Two-mode Rabi model with a Kerr term: bounds on ⟨σz⟩

A doublet (σz = ±1, σ₊ = σ₋† = |↑⟩⟨↓|) couples to untruncated oscillators a and b. In units of a's quantum,
H = a†a + 1.25b†b + σz + 0.2a†²a² + 0.4(ab + a†b†)(σ₊ + σ₋).
Enclose ⟨σz⟩ in the lowest of the states that H connects to |0,0,↑⟩ (no quanta in a, none in b).

Bounds, which may include a small safety margin, are rounded outwards (lower ones down, upper ones up), and pivots are rounded down. Widths come from the printed numbers.

abσ₋ annihilates |0,0,↑⟩, and a†b†σ₋ and a†b†σ₊ alternately generate |0,0,↑⟩, |1,1,↓⟩, |2,2,↑⟩, |3,3,↓⟩, |4,4,↑⟩, …. In this chain d(n) = ⟨n|H|n⟩ and β(n) = ⟨n−1|H|n⟩², counting sites from 0.
|2j,2j,↑⟩: d(2j) = 2j + 1.25(2j) + 1 + 0.2(2j)(2j−1) = 0.8j² + 4.1j + 1, β(2j) = 0.16(2j)².
|2j+1,2j+1,↓⟩: d(2j+1) = (2j+1) + 1.25(2j+1) − 1 + 0.2(2j+1)(2j) = 0.8j² + 4.9j + 1.25, β(2j+1) = 0.16(2j+1)².
Thus d = 1, 1.25, 5.9, 6.95, 12.4, 14.25, 20.5, 23.15, … and β = 0, 0.16, 0.64, 1.44, 2.56, 4, 5.76, 7.84, ….

The lowest state is a trial state for H + εσz, whose lowest level therefore obeys E(ε) ≤ E(0) + ε⟨σz⟩. So E(0) is needed from above, and E(±ε) from below. The state ψ = (100, −86, 14, −3) has Σψ² = 17601 and Σdψ² = 10000 + 9245 + 1156.4 + 62.55 = 20463.95, and the links subtract 2(8600√0.16 + 1204√0.64 + 42√1.44) ≥ 8907.2, so ⟨H⟩ ≤ (20463.95 − 8907.2)/17601 ≤ 0.6566. Its own value of σz, (10000 − 7396 + 196 − 9)/17601 ≈ 0.159, is no bound.

For ε = 0.05, d(2j) = 0.8j² + 4.1j + 1.05 and d(2j+1) = 0.8j² + 4.9j + 1.2. For any weight q > 0, a link can lower the energy by at most qψ(n)² + (β/q)ψ(n−1)², by a completed square. So H ≥ diag R, with R(n) = d(n) − q(n) − β(n+1)/q(n+1) and q(0) = 0. The weights q(2j) = 1.6(2j) and q(2j+1) = 1.6(2j+1) give
R(2j) = 0.8j² + 4.1j + 1.05 − 1.6(2j) − 0.1(2j+1) = 0.8j² + 0.7j + 0.95,
R(2j+1) = 0.8j² + 4.9j + 1.2 − 1.6(2j+1) − 0.1(2j+2) = 0.8j² + 1.5j − 0.6.
Beyond site 3, R(n) ≥ R(4) = 5.55 ≥ x = 0.6612, so there the pivots of H − x, eliminated inwards by p(n) = d(n) − x − β(n+1)/p(n+1), are at least q(n). From q(4) = 6.4, rounding down:
p(3): 6.2388 − 2.56/6.4 → 5.8388
p(2): 5.2888 − 1.44/5.8388 → 5.0421
p(1): 0.5388 − 0.64/5.0421 → 0.4118
p(0): 0.3888 − 0.16/0.4118 → 0.0002
All are positive, so E(0.05) ≥ 0.6612.

For ε = −0.05, d(2j) = 0.8j² + 4.1j + 0.95 and d(2j+1) = 0.8j² + 4.9j + 1.3. The same q gives R(2j) = 0.8j² + 0.7j + 0.85 and R(2j+1) = 0.8j² + 1.5j − 0.5. Beyond site 3, R(n) ≥ R(4) = 5.45 ≥ x = 0.6454, and from q(4) = 6.4:
p(3): 6.3546 − 2.56/6.4 → 5.9546
p(2): 5.2046 − 1.44/5.9546 → 4.9627
p(1): 0.6546 − 0.64/4.9627 → 0.5256
p(0): 0.3046 − 0.16/0.5256 → 0.0001
So E(−0.05) ≥ 0.6454.

Hence ⟨σz⟩ ≥ (0.6612 − 0.6566)/0.05 = 0.092 and ⟨σz⟩ ≤ (0.6566 − 0.6454)/0.05 = 0.224. With more digits in the energies:
last site kept | ε | lower | upper | width/range of σz
1 | ±0.1 | −0.88 | 1.01 | 0.95
1 | ±0.01 | −8.2 | 8.3 | 8.3
1 | ±0.001 | −82 | 82 | 82
3 | ±0.1 | 0.03 | 0.28 | 0.13
3 | ±0.01 | 0.130 | 0.188 | 0.029
3 | ±0.001 | −0.01 | 0.33 | 0.17
7 | ±0.1 | 0.04 | 0.28 | 0.12
7 | ±0.01 | 0.147 | 0.172 | 0.013
7 | ±0.001 | 0.1584 | 0.1608 | 0.0012

The curvature −E″(0) ≈ 2.3 adds about 2.3|ε| to the width at small ε, while errors in the energies are divided by |ε|. From the row with last site 7 and ε = ±0.001, 0.1584 ≤ ⟨σz⟩ ≤ 0.1608.